Is there a gap in a qubit chain with the moves 0010 ↔ 0100 and 0111 ↔ 1011?

Each site of an infinite chain has the states |0⟩, |1⟩, and H = Σhᵢ, where hᵢ acts on 4 consecutive sites as P₁ + 2P₂ + P₃, with orthogonal projectors on
P₁: |0010⟩ + 3|0100⟩
P₂: |0111⟩ − 3|1011⟩
P₃: the span of |1100⟩, |1101⟩, |1111⟩
Bound Δ, the infimum of the positive spectrum over all finite defects and domain walls between zero-energy states.

All bounds are rounded outwards (lower ones down, upper ones up). The percentage width comes from the printed bounds, as does the percentage after “at least”, which is rounded down.

The moves conserve the count N(1). Up to period 3, the repeating patterns on which no term acts are 0 and 01.

Upper bounds. H maps a finite defect in such patterns only to other shapes and positions of it, and any positive level among these is at least Δ (z is the Bloch phase per step, tried at ±1). A search of hundreds of defects for low levels gave these examples:
- …000 11001100111 000… and …000 11001101011 000… form a closed class, which stays in place. On it 5H = [[16,−3], [−3,24]]. Here the lowest level is 3.
- …000 1100111 000… and …000 1101011 000… form a closed class, which stays in place. On it 5H = [[11,−3], [−3,19]]. Here the lowest level is 2.
- …000 1 000… only hops, in steps of 1. On it 10H = 10 + 3z + 3z⁻¹. At z = −1 this is 2/5.

On 5 sites, h₁+h₂ splits the strings on which it acts into connected classes:
00010 00100 01000: [[1,3,0], [3,10,3], [0,3,9]]/10, eigenvalues 0, 7/10, 13/10
00101 01001 (and 1 more with this spectrum): [[1,3], [3,9]]/10, eigenvalues 0, 1
00111 01011 (and 1 more with this spectrum): [[1,−3], [−3,9]]/5, eigenvalues 0, 2
01100 (and 7 more with this spectrum): 1
01111 10111 11011: [[6,−3,0], [−3,10,−3], [0,−3,14]]/5, characteristic polynomial (x − 2)(25x² − 100x + 66), eigenvalues (10 − √34)/5, 2, (10 + √34)/5
11111: 2

On 7 sites, h₁+h₂+h₃+h₄ has these lowest classes:
0000010 0000100 0001000 0010000 0100000: [[1,3,0,0,0], [3,10,3,0,0], [0,3,10,3,0], [0,0,3,10,3], [0,0,0,3,9]]/10, characteristic polynomial x(100x² − 170x + 61)(100x² − 230x + 121), eigenvalues 0, (17 − 3√5)/20, (23 − 3√5)/20, (17 + 3√5)/20, (23 + 3√5)/20
0000101 0001001 0010001 0100001 (and 1 more with this spectrum): [[1,3,0,0], [3,10,3,0], [0,3,10,3], [0,0,3,9]]/10, characteristic polynomial x(x − 1)(50x² − 100x + 41), eigenvalues 0, (10 − 3√2)/10, 1, (10 + 3√2)/10
0000111 0001011 0010011 0100011: [[2,−6,0,0], [−6,19,3,0], [0,3,10,3], [0,0,3,9]]/10, characteristic polynomial x(100x³ − 400x² + 473x − 164), eigenvalues 0, 0.627, 1.21, 2.17
0001010 0010010 0010100 0100010 0100100 0101000: [[1,3,0,0,0,0], [3,11,3,3,0,0], [0,3,10,0,3,0], [0,3,0,10,3,0], [0,0,3,3,19,3], [0,0,0,0,3,9]]/10, characteristic polynomial x(x − 1)(50x² − 100x + 41)(50x² − 150x + 91), eigenvalues 0, (10 − 3√2)/10, (15 − √43)/10, 1, (10 + 3√2)/10, …

A short certificate, checked exactly, is M = 0.3{h₁,h₂} + 0.4{h₂,h₃} + 0.3{h₃,h₄} + 0.6{h₁,h₃} + 0.4{h₂,h₄} + {h₁,h₄} + ΣᵢΣ_P aᵢ(P) g(P) Pᵢ ≥ 0, where h = Σg(P) P:
projector | g | a₁, a₂, a₃, a₄ | g − Σa
P₁ | 1 | 0.18, 0.15, 0.2, 0.14 | 0.33
P₂ | 2 | −1.4, 0.1, 1.2, 1.77 | 0.33
P₃ | 1 | 0.01, 0.01, 0.5, 0.15 | 0.33
The anticommutators have total weight 1 at each distance up to 3, as in H², and farther terms commute and have products ≥ 0. So the translates of M add up to at most H² − 0.33H, and Δ ≥ 0.33.

Lower bounds. Let εₘ be the least nonzero level of m consecutive terms with open ends. Terms more than 3 apart commute, so their products are ≥ 0, and ‖h‖ ≤ 2. Squaring the block and adding its translates, as Knabe did, then gives Δ ≥ (mεₘ − 3² × 2)/(m − 3), which no length below makes positive. More flexibly, a semidefinite program makes Σᵢⱼhᵢhⱼ/(m − |i − j|) − γΣhᵢ/m + Y⊗1 − 1⊗Y ≥ 0 on the block, where Y acts on the excited states of m − 1 terms, within each class of strings that they connect. Over all translates Y cancels and only distant products are missing, so H² ≥ γH and Δ ≥ γ.
m | largest matrix | εₘ ≥ | in the class of | unknowns in Y | γ | seconds
4 | 7 | 0.5145 | 0000010 | 68 | 0.399999 | 0.3
5 | 12 | 0.4803 | 00000010 | – | not run | 0.07
6 | 18 | 0.4594 | 000000010 | – | not run | 0.1
7 | 30 | 0.4456 | 0000000010 | – | not run | 0.2
8 | 55 | 0.4361 | 00000000010 | – | not run | 0.3
9 | 88 | 0.4293 | 000000000010 | – | not run | 0.6

What mattered at m = 4. Each version of that inequality is limited by a worst block state (uncertified), whose products at distance 0, 1, … add up to about the best γ, in units of its energy. With Y = 0 it has 62, ≈0, 8, 30% of its energy on successive terms, whereas Y forces equal shares.
version | % of its energy in the leading parts of h | products by distance | γ
Y = 0 | P₁: 62, P₂: 37, P₃: 1 | 1.367, −0.012, −0.373, −1.489 | none
full | P₁: 100 | 1.000, −0.278, −0.322, ≈0 | 0.399999

So 0.399999 ≤ Δ ≤ 2/5, a width of under 0.001% of the upper bound. The level ε₉ exceeds Δ by at least 7.3%.